Which solvable potential comes closest to a rounded cone?

In the continuum in three dimensions, H = −∇² + V(r) (ħ = 1, mass ½), with V(r) = 100√(1 + r²). With n radial nodes, bound the levels (n = 0, ℓ = 3), (n = 2, ℓ = 1), (n = 0, ℓ = 6) and (n = 2, ℓ = 3) by pointwise comparison with solvable potentials. Errors, in brackets, are relative to the kinetic energy.

Bounds are rounded outwards (lower ones down, upper ones up). Errors and the gap come from the printed numbers.

Let U be V plus the centrifugal term. If U − W ≥ c everywhere, min–max puts each level above c plus W's level, and U − W ≤ c puts it below. Each c is proved in interval arithmetic, for rounded parameters. Only some of the forms tried are listed. On each side the last is the best, leaving aside any that barely improves on a simpler one. Errors are measured from the middle of the node count's interval.

For n = 0, ℓ = 3, U = 100√(1 + r²) + 12/r², and a validated node count gives 158.6292 < E < 158.6293, with a kinetic energy near 27.3.
- The Coulomb form, W = s(s − 1)/r² − b/r, has the level −b²/(2n + 2s)². With s = 4 and b = 39.9: W = 12/r² − 39.9/r and U − W ≥ 177.93, tightest at r ≈ 0.80. Adding −(39.9/8)² ≈ −24.88 gives E ≥ 153.0 (21%).
- The Pöschl–Teller form, W = α²s(s − 1)/sinh²(αr) − α²b(b + 1) sech²(αr), has the level −α²(b − s − 2n)² if b > s + 2n. With α = 0.45, s = 3.98 and b = 32.9: W = 2.401731/sinh²(0.45r) − 225.850275 sech²(0.45r) and U − W ≥ 327.9405, tightest at r ≈ 0.54. Adding −(0.45·28.92)² ≈ −169.3642 gives E ≥ 158.576 (0.20%).
- From below, the search found no gain from moving s away from 4 in the Coulomb form.
- The oscillator form, W = s(s − 1)/r² + b²r², has the level b(4n + 2s + 1). With s = 4 and b = 6.16: W = 12/r² + 37.9456r² and U − W ≤ 103.83, tightest at r ≈ 0.86. Adding 6.16·9 ≈ 55.440 gives E ≤ 159.27 (2.3%).
- The trigonometric Rosen–Morse form, W = s(s − 1)α²/sin²(αr) − bα cot(αr), has the level −b²/(2n + 2s)² + α²(n + s)² inside a wall at π/α. With α = 1.3, s = 5.28 and b = 41.5: W = 38.191296/sin²(1.3r) − 53.95 cot(1.3r) and U − W ≤ 127.292, tightest at r ≈ 0.63 and 1.1. Adding 6.864² − (41.5/10.56)² ≈ 31.670 gives E ≤ 158.97 (1.2%).
- From above, the search found no gain from moving s away from 4 in the oscillator form.
The gap is 1.4%. This is how far the two best curves lie from U:
r | 0.45 | 0.62 | 0.83 | 1.1 | 1.3
probability inside r | 2% | 14% | 51% | 89% | 98%
Pöschl–Teller, below | 0.038 | 0.015 | 0.056 | 0.037 | 0.197
trigonometric Rosen–Morse, above | 2.169 | 0.003 | 0.165 | 0.026 | 1.380

For n = 2, ℓ = 1, U = 100√(1 + r²) + 2/r², and a validated node count gives 180.730 < E < 180.731, with a kinetic energy near 36.2.
- Pöschl–Teller, with α = 0.44, s = 1.99 and b = 34.5: W = 0.38141136/sinh²(0.44r) − 237.1116 sech²(0.44r) and U − W ≥ 337.886, tightest at r ≈ 0.32. Adding −(0.44·28.51)² ≈ −157.362 gives E ≥ 180.52 (0.58%).
- Trigonometric Rosen–Morse, with α = 1.4, s = 3.17 and b = 30: W = 13.482644/sin²(1.4r) − 42 cot(1.4r) and U − W ≤ 140.27, tightest at r ≈ 0.34 and 1.4. Adding 7.238² − (30/10.34)² ≈ 43.97 gives E ≤ 184.3 (9.9%).
- Oscillator, with s = 2 and b = 5.88: W = 2/r² + 34.5744r² and U − W ≤ 106.89, tightest at r ≈ 1.0. Adding 5.88·13 ≈ 76.44 gives E ≤ 183.4 (7.4%).

For n = 0, ℓ = 6, U = 100√(1 + r²) + 42/r², and a validated node count gives 194.1066 < E < 194.1067, with a kinetic energy near 42.5.
- Coulomb, with s = 7 and b = 89.1: W = 42/r² − 89.1/r and U − W ≥ 229.66, tightest at r ≈ 1.1. Adding −(89.1/14)² ≈ −40.50 gives E ≥ 189.1 (12%).
- Pöschl–Teller, with α = 0.38, s = 6.91 and b = 43.9: W = 5.89702164/sinh²(0.38r) − 284.628284 sech²(0.38r) and U − W ≥ 391.647, tightest at r ≈ 1.4. Adding −(0.38·36.99)² ≈ −197.5768 gives E ≥ 194.070 (0.086%).
- Oscillator, with s = 7 and b = 5.75: W = 42/r² + 33.0625r² and U − W ≤ 108.677, tightest at r ≈ 1.1. Adding 5.75·15 ≈ 86.250 gives E ≤ 194.93 (1.9%).
- Trigonometric Rosen–Morse, with α = 0.94, s = 9.04 and b = 90.4: W = 64.22146176/sin²(0.94r) − 84.976 cot(0.94r) and U − W ≤ 147.058, tightest at r ≈ 0.90 and 1.3. Adding 8.4976² − (90.4/18.08)² ≈ 47.209 gives E ≤ 194.27 (0.38%).

For n = 2, ℓ = 3, U = 100√(1 + r²) + 12/r², and a validated node count gives 202.991 < E < 202.992, with a kinetic energy near 45.5.
- Coulomb, with s = 4 and b = 71.8: W = 12/r² − 71.8/r and U − W ≥ 213.21, tightest at r ≈ 1.0. Adding −(71.8/12)² ≈ −35.80 gives E ≥ 177.4 (56%).
- Pöschl–Teller, with α = 0.39, s = 3.96 and b = 42.5: W = 1.78285536/sinh²(0.39r) − 281.194875 sech²(0.39r) and U − W ≥ 384.251, tightest at r ≈ 0.52 and 1.6. Adding −(0.39·34.54)² ≈ −181.457 gives E ≥ 202.79 (0.44%).
- Oscillator, with s = 4 and b = 5.6: W = 12/r² + 31.36r² and U − W ≤ 111.08, tightest at r ≈ 1.2. Adding 5.6·17 ≈ 95.20 gives E ≤ 206.3 (7.3%).
- Trigonometric Rosen–Morse, with α = 1.1, s = 5.58 and b = 57.3: W = 30.923244/sin²(1.1r) − 63.03 cot(1.1r) and U − W ≤ 149.5, tightest at r ≈ 0.52 and 1.5. Adding 8.338² − (57.3/15.16)² ≈ 55.24 gives E ≤ 204.8 (4.0%).

By these comparisons, the step from (n = 0, ℓ = 3) up to (n = 2, ℓ = 1) is between 21.5 and 24.9, which proves their order.